CH₃⁸⁺ as an irregular cluster: a two-sided bound from Temple's inequality, with the next level bounded by Sturmians

An electron moves around these fixed nuclei, with positions (x, y, z) in bohr:
  1: charge 6 at (0, 0, 0)
  2: charge 1 at (0.08, −0.14, −0.14)
  3: charge 1 at (0.04, 0.12, −0.15)
  4: charge 1 at (0.32, 0.02, −0.07)
E is the ground-state energy. In atomic units, without the constant repulsion between the nuclei, H = −∇²/2 + V, where V is the sum over the nuclei of −(charge)/(distance from the nucleus). Write Δ for ∇².
A variational calculation with many Gaussians gives E ≈ −29.403 (computed). It guides the search, but the proof does not rely on it. The task is to bound E from both sides, without a basis set. Proved bounds are rounded outwards at each step, and the window comes from the printed bounds.

Let E₁ be the next level. On these states (H − E)(H − E₁) ≥ 0, as no level lies between. For a trial state with mean ⟨H⟩ < E₁ and variance σ² = ⟨H²⟩ − ⟨H⟩², that gives
  ⟨H⟩ − σ²/(E₁ − ⟨H⟩) ≤ E ≤ ⟨H⟩ (Temple's inequality).
E₁ may be replaced by a proved lower bound that is still above ⟨H⟩, but not by a variational estimate, which is too high. So first bound E₁ from below.

Let T = (k² − ∇²)/2. By the Birman–Schwinger principle, H has as many levels below −k²/2 as −kT⁻¹V has eigenvalues above k. For one nucleus of charge Z, that operator's eigenvalues are Z/n, and its eigenfunctions are the Sturmians of shell n, which are hydrogen-like orbitals that all have the exponent k. Keep the shells n ≤ N on each nucleus, and raise its other eigenvalues to Z/(N + 1). In the inner product ⟨f|T|g⟩, that gives
  −kT⁻¹V ≤ C + F,
where the number C is the sum of Z/(N + 1) over the nuclei, and F is the sum of Z(1/n − 1/(N + 1)) times the projection on each shell that is kept. F has finite rank, so its eigenvalues are those of a small matrix of the Sturmians' overlaps. These are polynomials times exponentials, such as (1 + kR) exp(−kR) for two 1s Sturmians a distance R apart. If C plus F's second largest eigenvalue on these states is at most k, then E₁ ≥ −k²/2. Here are the smallest such k, rounded up, as shells are added:
  N | size of the matrix | C | k | F's two largest eigenvalues | −k²/2, rounded down
  1 | 4 | 4.500 | 4.89 | 3.758, 0.385 | −12.0
  2 | 20 | 3.000 | 4.63 | 5.238, 1.626 | −10.8
One more step, not shown, raises the bound by less than 5% of its distance from the computed E, so it is not kept. At k = 4.63, the condition was verified in interval arithmetic, which proves E₁ ≥ −10.8.

Terms that are alike share a coefficient, and are written as sums:
  Σ is over all the nuclei
  Σ_C is over nucleus 3
  Σ_D is over nucleus 4
  Σ_K is over the pair (1, 2), 0.21 apart
  Σ_L is over the pair (1, 3), 0.20 apart
  Σ_M is over the pair (2, 3), 0.26 apart
  Σ_N is over the pair (2, 4), 0.30 apart
  Σ_O is over the pair (3, 4), 0.31 apart
  Σ_P is over the pair (1, 4), 0.33 apart
Inside a sum, a is the electron's distance from the first nucleus and b from the second. So |∇a| = 1 and Δa = 2/a, and c = ∇a·∇b is the cosine of the angle between the directions to the two nuclei. Also r² = x² + y² + z².

Now take ψ = P, with P a combination of Slater-like functions, so that Hψ = VP − ΔP/2. The variance is the mean square of Hψ/ψ − ⟨H⟩, the deviation of the local energy. The tables of regions show where that is large, but do not steer the search. Each round scans a fixed list of functions, with exponents and constants sized from the variational calculation, skipping any that are nearly combinations of those in use. Of the candidates that do not raise ⟨H⟩ too far, it keeps the one that gives the least σ². The others shown are sampled afterwards, favouring a low σ² or ⟨H⟩ but leaving out near-ties with the one kept. These rounds are only computed, and the last state is then treated rigorously.

Using the computed E, draw an exponent at random near 0.9√(−2E), and round it. Start with equal orbitals on all the nuclei, P = Σ(exp(−7.3a)).
Then ⟨H⟩ ≈ −24.9 and σ² ≈ 560. Temple's correction is about 560/14 ≈ 40.

Round 1. The variance comes from these regions:
  region | probability | share of σ² | mean deviation there
  within 0.05 of nucleus 1 | 1% | 6% | −50
  within 0.05 of nucleus 2 | 1% | 21% | 90
  within 0.05 of nucleus 3 | 1% | 20% | 80
  within 0.05 of nucleus 4 | 1% | 25% | 110
  in between | 84% | 28% | −2
  over 0.3 from every nucleus | 12% | under 0.5% | −3.6
Some of the candidates have these Laplacians:
  f = Σ_N(exp(−7.3b)/(0.5 + a)), Δf = Σ_N((−14.6/(b(0.5 + a)) + 53.29/(0.5 + a) − 2/(a(0.5 + a)²) + 14.6c/(0.5 + a)² + 2/(0.5 + a)³) exp(−7.3b)).
  f = Σ_L(exp(−5.84a − 1.46b)), Δf = Σ_L((−11.68/a − 2.92/b + 2.1316(17 + 8c)) exp(−5.84a − 1.46b)).
  f = Σ_K(exp(−7.3a)/(0.5 + b)), Δf = Σ_K((−14.6/(a(0.5 + b)) + 53.29/(0.5 + b) − 2/(b(0.5 + b)²) + 14.6c/(0.5 + b)² + 2/(0.5 + b)³) exp(−7.3a)).
  f = Σ_M(exp(−7.3b)/(0.5 + a)), Δf = Σ_M((−14.6/(b(0.5 + a)) + 53.29/(0.5 + a) − 2/(a(0.5 + a)²) + 14.6c/(0.5 + a)² + 2/(0.5 + a)³) exp(−7.3b)).
With the coefficients that minimize σ² for each of the 90 candidates, the results include:
  function | its coefficient | ⟨H⟩ | σ²
  Σ_N(exp(−7.3b)/(0.5 + a)) | −0.47 | −26.03 | 494
  Σ_L(exp(−5.84a − 1.46b)) | 44 | −29.12 | 22.2
  Σ_K(exp(−7.3a)/(0.5 + b)) | 6.8 | −28.83 | 95.5
  Σ_M(exp(−7.3b)/(0.5 + a)) | −0.29 | −24.89 | 537
Keep Σ_L(exp(−5.84a − 1.46b)). Rounded, P = Σ(exp(−7.3a)) + 40 Σ_L(exp(−5.84a − 1.46b)).
Then ⟨H⟩ ≈ −29.1 and σ² ≈ 22. Temple's correction is about 22/18 ≈ 1.2.

Round 2. The variance comes from these regions:
  region | probability | share of σ² | mean deviation there
  within 0.05 of nucleus 1 | 3% | 6% | −3
  within 0.05 of nucleus 2 | under 0.5% | 2% | −12
  within 0.05 of nucleus 3 | 1% | 26% | 23
  over 0.3 from every nucleus | 11% | under 0.5% | −0.2
  elsewhere | 85% | 66% | −0.1
Some of the candidates have these Laplacians:
  f = Σ_K(exp(−7.3a − 3.65b)), Δf = Σ_K((−14.6/a − 7.3/b + 13.3225(5 + 4c)) exp(−7.3a − 3.65b)).
  f = Σ_P(ab exp(−5a − 5b)), Δf = Σ_P((2a/b + 2b/a − 10a(2 + c) − 10b(2 + c) + 2c + 50ab(1 + c)) exp(−5a − 5b)).
  f = Σ_L(exp(−3.65a − 3.65b)), Δf = Σ_L((−7.3/a − 7.3/b + 26.645(1 + c)) exp(−3.65a − 3.65b)).
  f = Σ_K(exp(−5.84a − 1.46b)), Δf = Σ_K((−11.68/a − 2.92/b + 2.1316(17 + 8c)) exp(−5.84a − 1.46b)).
  f = Σ_P(exp(−7.3a − 3.65b)), Δf = Σ_P((−14.6/a − 7.3/b + 13.3225(5 + 4c)) exp(−7.3a − 3.65b)).
With the coefficients that minimize σ² for each of the 89 candidates, the results include:
  function | its coefficient | ⟨H⟩ | σ²
  Σ_K(exp(−7.3a − 3.65b)) | 10 | −29.18 | 16.7
  Σ_P(ab exp(−5a − 5b)) | 37 | −29.14 | 21.8
  Σ_L(exp(−3.65a − 3.65b)) | −6.5 | −29.30 | 10.1
  Σ_K(exp(−5.84a − 1.46b)) | 34 | −29.35 | 4.63
  Σ_P(exp(−7.3a − 3.65b)) | 11 | −29.16 | 19.5
Keep Σ_K(exp(−5.84a − 1.46b)). Rounded, P = Σ(exp(−7.3a)) + 30 Σ_L(exp(−5.84a − 1.46b)) + 30 Σ_K(exp(−5.84a − 1.46b)).
Then ⟨H⟩ ≈ −29.35 and σ² ≈ 4.7. Temple's correction is about 4.7/19 ≈ 0.25.

Round 3. The variance comes from these regions:
  region | probability | share of σ² | mean deviation there
  within 0.05 of nucleus 1 | 3% | 16% | −2
  within 0.05 of nucleus 2 | under 0.5% | 6% | 6
  within 0.05 of nucleus 3 | 1% | 5% | 5
  within 0.05 of nucleus 4 | under 0.5% | 1% | −6
  in between | 85% | 71% | within ±0.05
  over 0.3 from every nucleus | 11% | 1% | 0.04
Some of the candidates have these Laplacians:
  f = Σ_D(a exp(−20a)), Δf = Σ_D((2/a − 80 + 400a) exp(−20a)).
  f = Σ_M((b² − a²) exp(−20b)), Δf = Σ_M((40a²/b − 120b − 400a² + 80ac + 400b²) exp(−20b)).
  f = Σ_N(exp(−1.46a − 5.84b)), Δf = Σ_N((−2.92/a − 11.68/b + 2.1316(17 + 8c)) exp(−1.46a − 5.84b)).
  f = Σ_K((a − b) exp(−7.3a)), Δf = Σ_K((2/a − 14.6(a − b)/a − 2/b + 14.6(c − 1) + 53.29(a − b)) exp(−7.3a)).
  f = Σ_K((a² − b²) exp(−10a)), Δf = Σ_K((−60a + 20b²/a + 100a² − 100b² + 40bc) exp(−10a)).
  f = Σ_N(ab exp(−3.65a − 3.65b)), Δf = Σ_N((2a/b + 2b/a − 7.3a(2 + c) − 7.3b(2 + c) + 2c + 26.645ab(1 + c)) exp(−3.65a − 3.65b)).
With the coefficients that minimize σ² for each of the 88 candidates, the results include:
  function | its coefficient | ⟨H⟩ | σ²
  Σ_D(a exp(−20a)) | no gain (meaning under about 1%)
  Σ_M((b² − a²) exp(−20b)) | 3.8 | −29.36 | 4.49
  Σ_N(exp(−1.46a − 5.84b)) | 6.2 | −29.37 | 3.82
  Σ_K((a − b) exp(−7.3a)) | −7.4 | −29.36 | 3.16
  Σ_K((a² − b²) exp(−10a)) | −39 | −29.36 | 3.07
  Σ_N(ab exp(−3.65a − 3.65b)) | 10 | −29.36 | 4.54
Keep Σ_K((a² − b²) exp(−10a)). Rounded, P = Σ(exp(−7.3a)) + 30 Σ_L(exp(−5.84a − 1.46b)) + 32 Σ_K(exp(−5.84a − 1.46b)) − 40 Σ_K((a² − b²) exp(−10a)).
Then ⟨H⟩ ≈ −29.36 and σ² ≈ 3.2. Temple's correction is about 3.2/19 ≈ 0.17.

Round 4. The variance comes from these regions:
  region | probability | share of σ² | mean deviation there
  within 0.05 of nucleus 1 | 3% | 5% | 1.2
  within 0.05 of nucleus 2 | under 0.5% | 8% | 6
  within 0.05 of nucleus 3 | 1% | 4% | 4
  within 0.05 of nucleus 4 | under 0.5% | 1% | −6
  in between | 85% | 81% | −0.1
  over 0.3 from every nucleus | 11% | 1% | −0.01
Some of the candidates have these Laplacians:
  f = Σ_K(exp(−3.65a − 3.65b)/(a + b)), Δf = Σ_K((−7.3/(a(a + b)) − 7.3/(b(a + b)) + 26.645(1 + c)/(a + b) − 2/(a(a + b)²) − 2/(b(a + b)²) + 14.6(1 + c)/(a + b)² + 4(1 + c)/(a + b)³) exp(−3.65a − 3.65b)).
  f = Σ_P(exp(−5a − 5b)), Δf = Σ_P((−10/a − 10/b + 50 + 50c) exp(−5a − 5b)).
  f = z exp(−7.3√(0.1 + r²))/(0.1 + r²), Δf = (−36.5z/((0.1 + r²)√(0.1 + r²)) − 10z/(0.1 + r²)² + 53.29r²z/(0.1 + r²)² + 36.5r²z/((0.1 + r²)²√(0.1 + r²)) + 8r²z/(0.1 + r²)³) exp(−7.3√(0.1 + r²)).
  f = Σ_K((a − b)² exp(−3.65a − 3.65b)), Δf = Σ_K((4(a − b)/a − 7.3(a − b)²/a − 4(a − b)/b − 7.3(a − b)²/b + 4(1 − c) + 26.645(1 + c)(a − b)²) exp(−3.65a − 3.65b)).
  f = Σ_M((b² − a²) exp(−10b)), Δf = Σ_M((20a²/b − 60b − 100a² + 40ac + 100b²) exp(−10b)).
  f = Σ_P(a exp(−7.3b)), Δf = Σ_P((2/a − 14.6a/b + 53.29a − 14.6c) exp(−7.3b)).
With the coefficients that minimize σ² for each of the 87 candidates, the results include:
  function | its coefficient | ⟨H⟩ | σ²
  Σ_K(exp(−3.65a − 3.65b)/(a + b)) | −0.51 | −29.373 | 1.72
  Σ_P(exp(−5a − 5b)) | 9.5 | −29.378 | 2.03
  z exp(−7.3√(0.1 + r²))/(0.1 + r²) | 2.4 | −29.361 | 2.99
  Σ_K((a − b)² exp(−3.65a − 3.65b)) | −19 | −29.364 | 2.72
  Σ_M((b² − a²) exp(−10b)) | 2.9 | −29.361 | 3.03
  Σ_P(a exp(−7.3b)) | 1.5 | −29.363 | 2.97
Keep Σ_K(exp(−3.65a − 3.65b)/(a + b)). Rounded, P = Σ(exp(−7.3a)) + 15 Σ_L(exp(−5.84a − 1.46b)) + 30 Σ_K(exp(−5.84a − 1.46b)) − 30 Σ_K((a² − b²) exp(−10a)) − 0.5 Σ_K(exp(−3.65a − 3.65b)/(a + b)).
Then ⟨H⟩ ≈ −29.374 and σ² ≈ 1.7. Temple's correction is about 1.7/19 ≈ 0.089.

Round 5. The variance comes from these regions:
  region | probability | share of σ² | mean deviation there
  within 0.05 of nucleus 1 | 3% | 12% | −0.5
  within 0.05 of nucleus 2 | under 0.5% | 2% | 1.9
  within 0.05 of nucleus 3 | 1% | 2% | 1.2
  within 0.05 of nucleus 4 | under 0.5% | 2% | 1
  in between | 84% | 80% | within ±0.05
  over 0.3 from every nucleus | 12% | 2% | 0.17
Some of the candidates have these Laplacians:
  f = x exp(−10√(0.1 + r²)), Δf = (100r²x/(0.1 + r²) + 10r²x/((0.1 + r²)√(0.1 + r²)) − 50x/√(0.1 + r²)) exp(−10√(0.1 + r²)).
  f = z² exp(−7.3√(0.1 + r²))/(0.1 + r²), Δf = (2/(0.1 + r²) − 51.1z²/((0.1 + r²)√(0.1 + r²)) − 14z²/(0.1 + r²)² + 53.29r²z²/(0.1 + r²)² + 36.5r²z²/((0.1 + r²)²√(0.1 + r²)) + 8r²z²/(0.1 + r²)³) exp(−7.3√(0.1 + r²)).
  f = Σ_L((a − b)² exp(−3.65a − 3.65b)), Δf = Σ_L((4(a − b)/a − 7.3(a − b)²/a − 4(a − b)/b − 7.3(a − b)²/b + 4(1 − c) + 26.645(1 + c)(a − b)²) exp(−3.65a − 3.65b)).
With the coefficients that minimize σ² for each of the 86 candidates, the results include:
  function | its coefficient | ⟨H⟩ | σ²
  x exp(−10√(0.1 + r²)) | 81 | −29.389 | 1.28
  z² exp(−7.3√(0.1 + r²))/(0.1 + r²) | no gain
  Σ_P(exp(−5a − 5b)) | 4.6 | −29.386 | 1.24
  Σ_L((a − b)² exp(−3.65a − 3.65b)) | 3.9 | −29.373 | 1.70
  Σ_P(exp(−7.3a − 3.65b)) | 4.6 | −29.384 | 1.27
Keep Σ_P(exp(−5a − 5b)). Rounded, P = Σ(exp(−7.3a)) + 20 Σ_L(exp(−5.84a − 1.46b)) + 38 Σ_K(exp(−5.84a − 1.46b)) − 40 Σ_K((a² − b²) exp(−10a)) − 0.5 Σ_K(exp(−3.65a − 3.65b)/(a + b)) + 4.6 Σ_P(exp(−5a − 5b)).
Then ⟨H⟩ ≈ −29.385 and σ² ≈ 1.3. Temple's correction is about 1.3/19 ≈ 0.068.

Round 6. The variance comes from these regions:
  region | probability | share of σ² | mean deviation there
  within 0.05 of nucleus 1 | 3% | 12% | −0.1
  within 0.05 of nucleus 2 | under 0.5% | 2% | 1.4
  within 0.05 of nucleus 3 | 1% | 1% | −1.1
  within 0.05 of nucleus 4 | under 0.5% | 13% | 8
  in between | 85% | 70% | within ±0.05
  over 0.3 from every nucleus | 11% | 2% | within ±0.05
Some of the candidates have these Laplacians:
  f = Σ_C(exp(−7.3a)/(0.5 + a)), Δf = Σ_C((−14.6/(a(0.5 + a)) + 53.29/(0.5 + a) − 2/(a(0.5 + a)²) + 14.6/(0.5 + a)² + 2/(0.5 + a)³) exp(−7.3a)).
  f = Σ_L((b² − a²) exp(−10b)), Δf = Σ_L((20a²/b − 60b − 100a² + 40ac + 100b²) exp(−10b)).
  f = Σ_P(exp(−3.65a − 7.3b)), Δf = Σ_P((−7.3/a − 14.6/b + 13.3225(5 + 4c)) exp(−3.65a − 7.3b)).
  f = Σ_N((a − b)² exp(−3.65a − 3.65b)), Δf = Σ_N((4(a − b)/a − 7.3(a − b)²/a − 4(a − b)/b − 7.3(a − b)²/b + 4(1 − c) + 26.645(1 + c)(a − b)²) exp(−3.65a − 3.65b)).
  f = Σ_O((b − a) exp(−7.3b)), Δf = Σ_O((−2/a + 2/b − 14.6(b − a)/b + 14.6(c − 1) + 53.29(b − a)) exp(−7.3b)).
  f = Σ_L(exp(−1.46a − 5.84b)), Δf = Σ_L((−2.92/a − 11.68/b + 2.1316(17 + 8c)) exp(−1.46a − 5.84b)).
With the coefficients that minimize σ² for each of the 85 candidates, the results include:
  function | its coefficient | ⟨H⟩ | σ²
  Σ_C(exp(−7.3a)/(0.5 + a)) | 0.30 | −29.385 | 1.17
  Σ_L((b² − a²) exp(−10b)) | −11 | −29.388 | 1.10
  Σ_P(exp(−3.65a − 7.3b)) | −5.7 | −29.394 | 0.823
  Σ_P(ab exp(−5a − 5b)) | 70 | −29.396 | 0.850
  Σ_N((a − b)² exp(−3.65a − 3.65b)) | −15 | −29.393 | 0.788
  Σ_O((b − a) exp(−7.3b)) | 2.0 | −29.392 | 0.836
  Σ_L(exp(−1.46a − 5.84b)) | 3.3 | −29.387 | 1.03
Keep Σ_N((a − b)² exp(−3.65a − 3.65b)). Rounded, P = Σ(exp(−7.3a)) + 11 Σ_L(exp(−5.84a − 1.46b)) + 25 Σ_K(exp(−5.84a − 1.46b)) − 32 Σ_K((a² − b²) exp(−10a)) − 0.3 Σ_K(exp(−3.65a − 3.65b)/(a + b)) + 3 Σ_P(exp(−5a − 5b)) − 15 Σ_N((a − b)² exp(−3.65a − 3.65b)).
Then ⟨H⟩ ≈ −29.392 and σ² ≈ 0.81. Temple's correction is about 0.81/19 ≈ 0.043.

Round 7. The variance comes from these regions:
  region | probability | share of σ² | mean deviation there
  within 0.05 of nucleus 1 | 3% | 13% | within ±0.05
  within 0.05 of nucleus 2 | under 0.5% | 6% | −0.9
  within 0.05 of nucleus 3 | 1% | 6% | 1.3
  within 0.05 of nucleus 4 | under 0.5% | 1% | 1.2
  in between | 85% | 71% | within ±0.05
  over 0.3 from every nucleus | 11% | 3% | −0.05
Some of the candidates have these Laplacians:
  f = Σ_O(ab exp(−5a − 5b)), Δf = Σ_O((2a/b + 2b/a − 10a(2 + c) − 10b(2 + c) + 2c + 50ab(1 + c)) exp(−5a − 5b)).
  f = Σ_N(exp(−3.65a − 7.3b)), Δf = Σ_N((−7.3/a − 14.6/b + 13.3225(5 + 4c)) exp(−3.65a − 7.3b)).
With the coefficients that minimize σ² for each of the 84 candidates, the results include:
  function | its coefficient | ⟨H⟩ | σ²
  Σ_O(ab exp(−5a − 5b)) | 27 | −29.399 | 0.554
  Σ_L(exp(−1.46a − 5.84b)) | no gain
  Σ_N(exp(−3.65a − 7.3b)) | −1.5 | −29.395 | 0.669
  Σ_N(ab exp(−3.65a − 3.65b)) | 7.4 | −29.395 | 0.714
Keep Σ_O(ab exp(−5a − 5b)). Rounded, P = Σ(exp(−7.3a)) + 12 Σ_L(exp(−5.84a − 1.46b)) + 22 Σ_K(exp(−5.84a − 1.46b)) − 33 Σ_K((a² − b²) exp(−10a)) − 0.2 Σ_K(exp(−3.65a − 3.65b)/(a + b)) + 4 Σ_P(exp(−5a − 5b)) − 13 Σ_N((a − b)² exp(−3.65a − 3.65b)) + 30 Σ_O(ab exp(−5a − 5b)).
Then ⟨H⟩ ≈ −29.399 and σ² ≈ 0.56. Temple's correction is about 0.56/19 ≈ 0.029.
One more round still finds a gain, but only seven rounds were planned, so stop here.

For the last state kept, integration with interval arithmetic on boxes, with separate bounds at the nuclei and far away, gives −29.4017 ≤ ⟨H⟩ ≤ −29.3967 and σ² ≤ 0.563. Temple's correction is at most 0.563/18.5 ≤ 0.0305, which proves −29.4322 ≤ E ≤ −29.3967, a window of 0.036.